Closed-walk bounds for the Γ-matrix Kitaev model on the staggered dimer square lattice, K = (2, 1, 3)

Spins 3/2, each with five anticommuting Hermitian matrices Γ that square to 1, sit on the infinite staggered dimer square lattice. Its 2D cell has two sites (A1, A2), and A2(−1,1) is A2 shifted by (−1,1) cells. Each cell's four bonds form three symmetry classes:
class 1, K₁ = 2: A1–A2 (making dimers)
class 2, K₂ = 1: A1–A2(−1,1) (making dimers)
class 3, K₃ = 3: A1–A2(−1,0), A1–A2(0,1) (making chains)
A site uses a different Γ for each of its bonds in H = Σ K ΓᵢΓⱼ. Bound the ground-state energy per site, e, without assuming a flux sector.

Bounds are rounded outwards (lower ones down, upper ones up), and any percentage after “over” down. Gaps come from the printed bounds.

Kitaev's mapping turns H into free Majorana fermions with conserved bond signs uᵢⱼ = −uⱼᵢ = ±1. For the best signs, e = −⟨|ε|⟩/2, averaged over the eigenvalues ε of Mᵢⱼ = iKuᵢⱼ. Row sums show |ε| ≤ 9. The moments μₙ = ⟨εⁿ⟩ count closed walks, and odd loops cancel against their reverses. Let w₁, w₂, w₃, w₄ be the mean product of iu around these loops, from −1 (π flux) to 1:
w₁: A1–A2–A1(1,0)–A2(0,1), two squares a cell
w₂: A1–A2–A1(1,0)–A2(1,1)–A1(1,1)–A2(0,1), one hexagon a cell
w₃: A1–A2(0,1)–A1(1,1)–A2(0,2)–A1(0,1)–A2(−1,1), one hexagon a cell
w₄: A1–A2–A1(1,−1)–A2(1,0)–A1(1,0)–A2(0,1), two hexagons a cell
With ΣK² = 23 at A1,
  μ₂ = 23
  μ₄ = 879 + 144w₁
  μ₆ = 39179 + 14904w₁ + 1944w₂ + 486w₃ + 432w₄
  μ₈ = 1890751 + 1166112w₁ + 246240w₂ + 67392w₃ + 68544w₄ + 76320v
where −1 ≤ v ≤ 1 averages the 18 further loops a cell that 8 steps can trace.

Cauchy–Schwarz gives e ≥ −√μ₂/2 ≥ −2.3980. An even polynomial that touches t = |ε| from above at 3 and 6 uses more:
  32076 + 6075t² − 108t⁴ + t⁶ − 26244t = (t − 3)²(t − 6)²(99 + 18t + t²) ≥ 0.
Averaging gives 26244⟨|ε|⟩ ≤ 116048 − 648w₁ + 1944w₂ + 486w₃ + 432w₄, which is at most 119558, at w₁ = −1, w₂ = 1, w₃ = 1 and w₄ = 1. So e ≥ −59779/26244 > −2.2779.

For a trial sector, take u = 1 along each bond as listed, but −1 on A1–A2(0,1), repeated in every cell. Then w₁ = −1, w₂ = 1, w₃ = 1 and w₄ = 1, and this sector has μ₄ = 735 and μ₆ = 27137. Hölder's inequality gives e ≤ −√(μ₂³/μ₄)/2 ≤ −2.0343, and polynomials under |ε| of degree 8, 12 and 60 give −2.1919, −2.2285 and −2.2503. An uncertified band sum is −2.2507.

Any even polynomial above |ε| on [0, 9] bounds e from below once every loop is given its worst flux. A linear program picks one of each degree, and Sturm's theorem checks it. The last two columns describe the uncertified optimum, and like the gap they use the loop relations.
degree | loop types | e ≥ | with loop relations | relative gap to −2.2503 | touches at t | w₁, w₂, w₃, w₄
2 | 0 | −2.3980 | −2.3980 | 6.6% | 4.8 | –
4 | 1 | −2.3375 | −2.3375 | 3.9% | 4.4, 9.0 | −1
6 | 4 | −2.2756 | −2.2756 | 1.1% | 3.2, 6.3 | −1, 1, 1, 1
8 | 10 | −2.2756 | −2.2699 | 0.87% | 3.0, 6.1, 9.0 | −1, 1, 1, 1
10 | 41 | −2.2756 | −2.2593 | 0.40% | 2.5, 5.0, 6.7 | −0.99, 1, 1, 1
12 | 155 | −2.2756 | −2.2580 | 0.34% | 2.3, 4.8, 6.6, 9.0 | −1, 1, 1, 1
The 14680 loop relations at degree 12 are among the linear inequalities that follow when two loops' signs fix that of a third.

The best lower bound is the table's entry for degree 12 with loop relations, from a separate polynomial that isn't printed. So −2.2580 ≤ e ≤ −2.2503. At degree 12 with the loop relations, w₁ ≥ −0.88 would force e ≥ −2.2499, so over 94% of those squares have π flux; and w₂ ≤ 0.86 would force e ≥ −2.2500, so over 93% of those hexagons have zero flux; and w₃ ≤ 0.79 would force e ≥ −2.2500, so over 89% of those hexagons have zero flux. Only w₁, w₂ and w₃ were tested in this way.